A sum of squares for a multi-spin Ising model in a transverse field on an infinite chain of corner-sharing squares

Each site has a spin ½ with Pauli matrices X, Y, Z, and a string is a product of these. H is the sum of h over all shifts of the site numbers by multiples of 3. Enclose the ground-state energy per cell, e₀, for
  (a) h = 2Z₁Z₂Z₃Z₄ − 5X₁ − 2X₂ − 2X₃
  (b) h = −Z₁Z₂Z₃Z₄ − 3X₁ − 4X₂ − X₃

Bounds are rounded outwards (lower ones down, upper ones up). Percentages come from the rounded numbers as printed.

(a) Giving each term its own lowest eigenvalue, e₀ ≥ −11. The aim is to write the energy as a constant plus squares A†A, whose means cannot be negative. H is unchanged by shifts. Average the ground state over them, and write ≃ between operators that then have equal means. In A†A, two strings with real coefficients leave a cross term only if they commute, and a relative factor i reverses that. Take
  A₁ = 2 + 9Z₁Z₂Z₃Z₄ − 2iZ₁Y₂Z₃Z₄ − 2iZ₁Z₂Y₃Z₄ − 5iZ₁Z₂Z₃Y₄
    A₁†A₁ = 118 + 36Z₁Z₂Z₃Z₄ − 36X₂ − 36X₃ − 90X₄ + 8X₂X₃ + 20X₂X₄ + 20X₃X₄ ≃ 118 + 36Z₁Z₂Z₃Z₄ − 36X₂ − 36X₃ − 90X₁ + 8X₂X₃ + 20X₂X₄ + 20X₃X₄
Let W = A₁†A₁, and compare it with the energy term by term:
operator | coefficient in W | in 18h
Z₁Z₂Z₃Z₄ | 36 | 36
X₁ | −90 | −90
X₂ | −36 | −36
X₃ | −36 | −36
X₂X₃ | 8 | 0
X₂X₄ | 20 | 0
X₃X₄ | 20 | 0
1 | 118 | 0
So 18h ≃ W − 118 − 8X₂X₃ − 20X₂X₄ − 20X₃X₄. As ⟨W⟩ ≥ 0 and no string's mean exceeds 1 in size, e₀ ≥ (−118 − 8 − 20 − 20)/18 = −83/9 ≥ −9.2223.

For an upper bound, start from the state with X₁ = X₂ = X₃ = 1, repeated every three sites. With c = cos θ and s = sin θ, U = exp(iθG/2) has U†PU = cP + i·sPG if P anticommutes with G. Apply U, with all its repeats, for
  G = Z₁Y₂Z₃Z₄, c₁ = 40/41, s₁ = −9/41
Only products of the fixed strings have nonzero means in the starting state, so ⟨Z₁Z₂Z₃Z₄⟩ = s₁ = −9/41, ⟨X₁⟩ = c₁² = 1600/1681, ⟨X₂⟩ = ⟨X₃⟩ = c₁ = 40/41. This gives ⟨h⟩ = 2·(−9/41) − 5·(1600/1681) − 2·(40/41) − 2·(40/41) ≤ −9.1005.

Hence −9.2223 ≤ e₀ ≤ −9.1005, a gap of 1.3% of the trial energy's depth below the spectrum's mean (at 0). A ring of 12 sites gives −9.143 (uncertified).

(b) Term by term, e₀ ≥ −9. Average as before. Take
  A₁ = 1 − 8Z₁Z₂Z₃Z₄ + 3iY₁Z₂Z₃Z₄ + 4iZ₁Y₂Z₃Z₄ + iZ₁Z₂Y₃Z₄
    A₁†A₁ = 91 − 16Z₁Z₂Z₃Z₄ − 48X₁ − 64X₂ − 16X₃ + 24X₁X₂ + 6X₁X₃ + 8X₂X₃
Let W = A₁†A₁:
operator | in W | in 16h
Z₁Z₂Z₃Z₄ | −16 | −16
X₁ | −48 | −48
X₂ | −64 | −64
X₃ | −16 | −16
X₁X₂ | 24 | 0
X₁X₃ | 6 | 0
X₂X₃ | 8 | 0
1 | 91 | 0
So 16h ≃ W − 91 − 24X₁X₂ − 6X₁X₃ − 8X₂X₃. Thus e₀ ≥ (−91 − 24 − 6 − 8)/16 = −129/16 = −8.0625.

For an upper bound, take the state with X₁ = X₂ = X₃ = 1, repeated every three sites. Only products of the fixed strings have nonzero means, so ⟨Z₁Z₂Z₃Z₄⟩ = 0. This gives ⟨h⟩ = −3 − 4 − 1 = −8.

Hence −8.0625 ≤ e₀ ≤ −8, a gap of 0.78% of the trial energy's depth below the spectrum's mean (at 0). A ring of 12 sites gives −8.045.